A wire network of nine cells at flux 3/10 per square

· · · · 1 ·
· 2 3 3 3 4
· 5 5 6 · ·
7 5 5 8 · ·
· 9 9 · · ·

Equal digits mark the unit squares of one cell, and thin wires follow the cells' outlines. With f = 3/10 flux quanta per square, bound the lowest eigenvalue λ of (−i d/ds − a)², where a is the vector potential along a wire and junctions are Kirchhoff. In a superconductor, λ sets the Little–Parks shift of Tc.

Bounds are rounded outwards (lower ones down, upper ones up). Percentages come from the printed bounds.

From the picture's lower left corner, the junctions are at A(2, 4), B(4, 4), C(5, 4), D(1, 3), E(2, 3), F(3, 3), G(4, 3), H(5, 3), I(1, 2), J(3, 2), K(4, 2), L(1, 1), M(3, 1). A ring of length P whose flux is δ from an integer costs at least (2πδ/P)². Share out each wire's kinetic energy among rings:

cells enclosed | wires | P | flux | level | share | share×level ≥
1 | BC BC′ | 4 | 3/10 | 9π²/400 | 1/4 | 0.0555
2 | AD AE DE | 4 | 3/10 | 9π²/400 | 1/4 | 0.0555
4 | CH CH′ | 4 | 3/10 | 9π²/400 | 1/4 | 0.0555
6 | FG FJ GK JK | 4 | 3/10 | 9π²/400 | 1/4 | 0.0555
7 | IL IL′ | 4 | 3/10 | 9π²/400 | 1/4 | 0.0555
8 | JK JM KM | 4 | 3/10 | 9π²/400 | 1/4 | 0.0555
9 | LM LM′ | 6 | 3/5 | 4π²/225 | 1/4 | 0.0438
5, 7 | DE DI EF FJ IL′ JM LM | 10 | 3/2 | π²/100 | 1/4 | 0.0246
1, 3, 4 | AB AE BC′ CH′ EF FG GH | 12 | 3/2 | π²/144 | 1/4 | 0.0171
2, 3, 5 | AB AD BC CH DI FG FJ GH IL JM LM | 14 | 12/5 | 4π²/1225 | 1/4 | 0.0080
3, 4, 6 | AB AE BC CH′ EF FJ GH GK JK | 12 | 3/2 | π²/144 | 1/4 | 0.0171
3, 5, 6 | AB AE BC CH DE DI GH GK IL JK JM LM | 14 | 12/5 | 4π²/1225 | 1/4 | 0.0080
5, 6, 8, 9 | DE DI EF FG GK IL KM LM′ | 12 | 12/5 | π²/225 | 1/4 | 0.0109

No wire's shares may exceed 1 in all, and each wire collects share×level from every ring through it. The phase θ is for later.

wire | cells beside it | ℓ | θ = 2πf∫x dy | share used | cost per probability
AB | 3 | 2 | 0 | 1 | 0.0171 + 0.0080 + 0.0171 + 0.0080 = 0.0502
AD | 2 | 2 | −3π/5 | 1/2 | 0.0555 + 0.0080 = 0.0635
AE | 2, 3 | 1 | −6π/5 | 1 | 0.0555 + 0.0171 + 0.0171 + 0.0080 = 0.0977
BC | 1, 3 | 1 | 0 | 1 | 0.0555 + 0.0080 + 0.0171 + 0.0080 = 0.0886
BC′ | 1 | 3 | −3π/5 | 1/2 | 0.0555 + 0.0171 = 0.0726
CH | 3, 4 | 1 | −3π | 3/4 | 0.0555 + 0.0080 + 0.0080 = 0.0715
CH′ | 4 | 3 | −18π/5 | 3/4 | 0.0555 + 0.0171 + 0.0171 = 0.0897
DE | 2, 5 | 1 | 0 | 1 | 0.0555 + 0.0246 + 0.0080 + 0.0109 = 0.0990
DI | 5 | 1 | −3π/5 | 1 | 0.0246 + 0.0080 + 0.0080 + 0.0109 = 0.0515
EF | 3, 5 | 1 | 0 | 1 | 0.0246 + 0.0171 + 0.0171 + 0.0109 = 0.0697
FG | 3, 6 | 1 | 0 | 1 | 0.0555 + 0.0171 + 0.0080 + 0.0109 = 0.0915
FJ | 5, 6 | 1 | −9π/5 | 1 | 0.0555 + 0.0246 + 0.0080 + 0.0171 = 0.1052
GH | 3 | 1 | 0 | 1 | 0.0171 + 0.0080 + 0.0171 + 0.0080 = 0.0502
GK | 6 | 1 | −12π/5 | 1 | 0.0555 + 0.0171 + 0.0080 + 0.0109 = 0.0915
IL | 5, 7 | 1 | −3π/5 | 1 | 0.0555 + 0.0080 + 0.0080 + 0.0109 = 0.0824
IL′ | 7 | 3 | 0 | 1/2 | 0.0555 + 0.0246 = 0.0801
JK | 6, 8 | 1 | 0 | 1 | 0.0555 + 0.0555 + 0.0171 + 0.0080 = 0.1361
JM | 5, 8 | 1 | −9π/5 | 1 | 0.0555 + 0.0246 + 0.0080 + 0.0080 = 0.0961
KM | 8 | 2 | −12π/5 | 1/2 | 0.0555 + 0.0109 = 0.0664
LM | 5, 9 | 2 | 0 | 1 | 0.0438 + 0.0246 + 0.0080 + 0.0080 = 0.0844
LM′ | 9 | 4 | 6π/5 | 1/2 | 0.0438 + 0.0109 = 0.0547

The cheapest wire bounds the whole, so λ ≥ 0.0502, set by AB and GH. From above, London's trial state has constant modulus. If its phase winds (0, 0, 1, 0, 1, 0, 0, 0, 1) times around the cells, its loop currents 2πj obey Kirchhoff's equations, with lengths as resistances and winding − flux as the source:

4j₁ − j₃ = −3/10
4j₂ − j₃ − j₅ = −3/10
−j₁ − j₂ + 8j₃ − j₄ − j₅ − j₆ = 1 − 9/10
−j₃ + 4j₄ = −3/10
−j₂ − j₃ + 8j₅ − j₆ − j₇ − j₈ − 2j₉ = 1 − 6/5
−j₃ − j₅ + 4j₆ − j₈ = −3/10
−j₅ + 4j₇ = −3/10
−j₅ − j₆ + 4j₈ = −3/10
−2j₅ + 6j₉ = 1 − 3/5

Thus j ≈ (−0.08762, −0.10775, −0.05048, −0.08762, −0.08053, −0.14030, −0.09513, −0.13021, 0.03982), and Σj×(right side) ≈ 0.22158. Times 4π², over the total length 34, this gives λ ≤ 0.2573. The windings (0, 0, 1, 0, 2, 0, 0, 0, 0) give the next-lowest value, 0.2602.

Solving on each wire gives an exact count. The levels below k² number Σ⌊kℓ/π⌋ plus the negative pivots of the Hermitian matrix with diagonal Σ cot kℓ and off-diagonals −Σexp(iθ)/sin kℓ.

Here every kℓ is below π, so only the pivots count.

k | pivots, A to M | count
0.4502 | 3.65, 2.64, 2.74, 4.36, 3.23, 4.57, 5.05, 1.20, 2.32, 4.02, 1.48, 0.173, 0.074 | 0
0.4503 | 3.65, 2.64, 2.74, 4.36, 3.23, 4.57, 5.05, 1.20, 2.31, 4.02, 1.47, 0.164, −0.0095 | 1

The count gives 0.202680 ≤ λ ≤ 0.202771. The rings reach 25% of that upper bound, and London's exceeds it by 27%.

The three methods at this and other fields:

flux f | rings' bound, best shares | λ | London's bound | windings
1/20 | 0.0182 | 0.0354 to 0.0355 | 0.0366 | (0, 0, 0, 0, 0, 0, 0, 0, 0)
1/10 | 0.0368 | 0.0663 to 0.0664 | 0.0759 | (0, 0, 0, 0, 1, 0, 0, 0, 0)
1/5 | 0.0400 | 0.107 to 0.108 | 0.118 | (0, 0, 1, 0, 1, 0, 0, 0, 0)
3/10 | 0.0528 | 0.202680 to 0.202771 | 0.258 | (0, 0, 1, 0, 1, 0, 0, 0, 1)
2/5 | 0.0474 | 0.219 to 0.220 | 0.342 | (0, 0, 2, 0, 2, 0, 0, 0, 1)
1/2 | 0.0370 | 0.197 to 0.198 | 0.407 | (0, 0, 2, 0, 2, 0, 1, 1, 1)